Bounds on the spread of a 1π hole in fulminic acid

Fulminic acid, HCNO, is linear, in the order H–C–N–O along z. It has C–H = 1.07 Å, C–N = 1.17 Å and N–O = 1.20 Å. Ĥ is the Coulomb Hamiltonian of 8 electrons (14 more are frozen) in 9 orbitals: 1π⁴ 2π⁴ of Hartree–Fock (RHF) in cc-pVDZ, and the 5 virtual combinations closest to the STO-3G space. Its rounded integrals define a finite-basis problem, not the continuum one. Energies are in eV, with totals counted from E(RHF) = −167.642 Eh. The Fock levels are 1π −18.36 (52% on N), 2π −10.90 (54% on O), 3π 7.24 (47% on C), 8σ 10.93 (40% on C), 9σ 18.22 (36% on O) and 10σ 35.00 (44% on C). Percentages are uncertified weights of orbitals on atoms and, below, of vectors in excitations i → a of the RHF determinant (only the largest are listed).

ψ is the lowest of 1386 ¹A₁ states (in C₂v). An electron is suddenly removed from 1π. Bound the probability F(t) that the ion is left less than t above ψ, from k Lanczos steps on the normalized hole state. Their diagonal and off-diagonal elements a_k and b_k are fixed by its first 2k energy moments (ψ comes from an untimed, verified diagonalization). Bounds are rounded outwards. Widths are taken from the printed bounds; other table entries, intermediate steps and diagnostics use unrounded values.

The 1π spin orbital has occupation 0.9888, and its hole spreads over 1524 ²B₂ states with mean a₁ = 18.722, against Koopmans' 18.36. The variance, b₁² = 5.478², is 37% 2π² → 3π, 34% 1π 2π → 3π and 18% 1π² → 3π. By Cantelli, F(11) ≤ 5.478²/(5.478² + 7.722²) ≈ 0.335 and F(35) ≥ 16.278²/(5.478² + 16.278²) ≈ 0.898.

With a₂ = 31.788 and b₂ = 11.189, the orthonormal polynomials at t = 23 are p₁ = 4.278/5.478 = 0.7809 and p₂ = (−8.788×0.7809 − 5.478)/11.189 = −1.1029. So a line at 23 can hold at most 1/(1 + 0.7809² + 1.1029²) ≈ 0.354. It does so when the Lanczos matrix is extended to 3×3 with the diagonal element 23 − 11.189×0.7809/(−1.1029) ≈ 30.9, which gives the rounded weights 0.6196 at 15.2, 0.3538 at 23 and 0.0266 at 43.2. By the Chebyshev–Markov–Stieltjes inequalities, its weight below t, without and with that line, encloses the true one: F(23) is in [0.619, 0.974]. No gap is needed.

The chain goes on with (a, b) = (48.1, 17.3), (57.3, 27.9), …, and 32 steps take 130 ms. The table bounds F(t), and its last row the most that any cell of a fine partition of the energy axis can hold:
t | k = 1 | k = 2 | k = 4 | k = 8 | k = 16 | k = 32
11 | [0, 0.335] | [0, 0.134] | [0, 0.024] | [0, 0.013] | [0.001, 0.010] | [0.007, 0.009]
15 | [0, 0.685] | [0, 0.575] | [0, 0.424] | [0, 0.364] | [0.007, 0.058] | [0.007, 0.009]
17 | [0, 0.911] | [0, 0.907] | [0.127, 0.837] | [0.209, 0.816] | [0.633, 0.779] | [0.724, 0.730]
19 | [0.002, 1] | [0.182, 0.951] | [0.516, 0.866] | [0.604, 0.835] | [0.745, 0.788] | [0.770, 0.782]
21 | [0.147, 1] | [0.454, 0.964] | [0.648, 0.895] | [0.705, 0.856] | [0.759, 0.805] | [0.780, 0.784]
23 | [0.378, 1] | [0.619, 0.974] | [0.705, 0.931] | [0.745, 0.889] | [0.766, 0.842] | [0.782, 0.785]
27 | [0.695, 1] | [0.771, 0.991] | [0.778, 0.987] | [0.794, 0.979] | [0.819, 0.969] | [0.916, 0.939]
35 | [0.898, 1] | [0.899, 1] | [0.939, 0.999] | [0.957, 0.995] | [0.964, 0.993] | [0.979, 0.986]
any one line | ≤ 1 | ≤ 0.92 | ≤ 0.81 | ≤ 0.78 | ≤ 0.77 | ≤ 0.72

Diagonalization (uncertified) finds the main lines 0.72 at 16.05 (67% 1π hole), 0.048 at 17.78 (78% 2π² → 3π), 0.072 at 25.15 (39% 2π² → 3π) and 0.078 at 25.83 (28% 2π² → 3π). By k = 32, at least 28% of the 1π hole is provably outside its strongest line.

For each hole, the same bounds on F at a window's two ends bound the weight in it:
hole | occupation | a₁ | b₁ | k | heaviest Ritz line | window | weight in it
1π | 0.989 | 18.72 | 5.48 | 32 | 0.717 at 16.05 | 14 to 18 | [0.727, 0.770]
2π | 0.972 | 11.71 | 5.11 | 32 | 0.935 at 10.51 | 9 to 13 | [0.934, 0.935]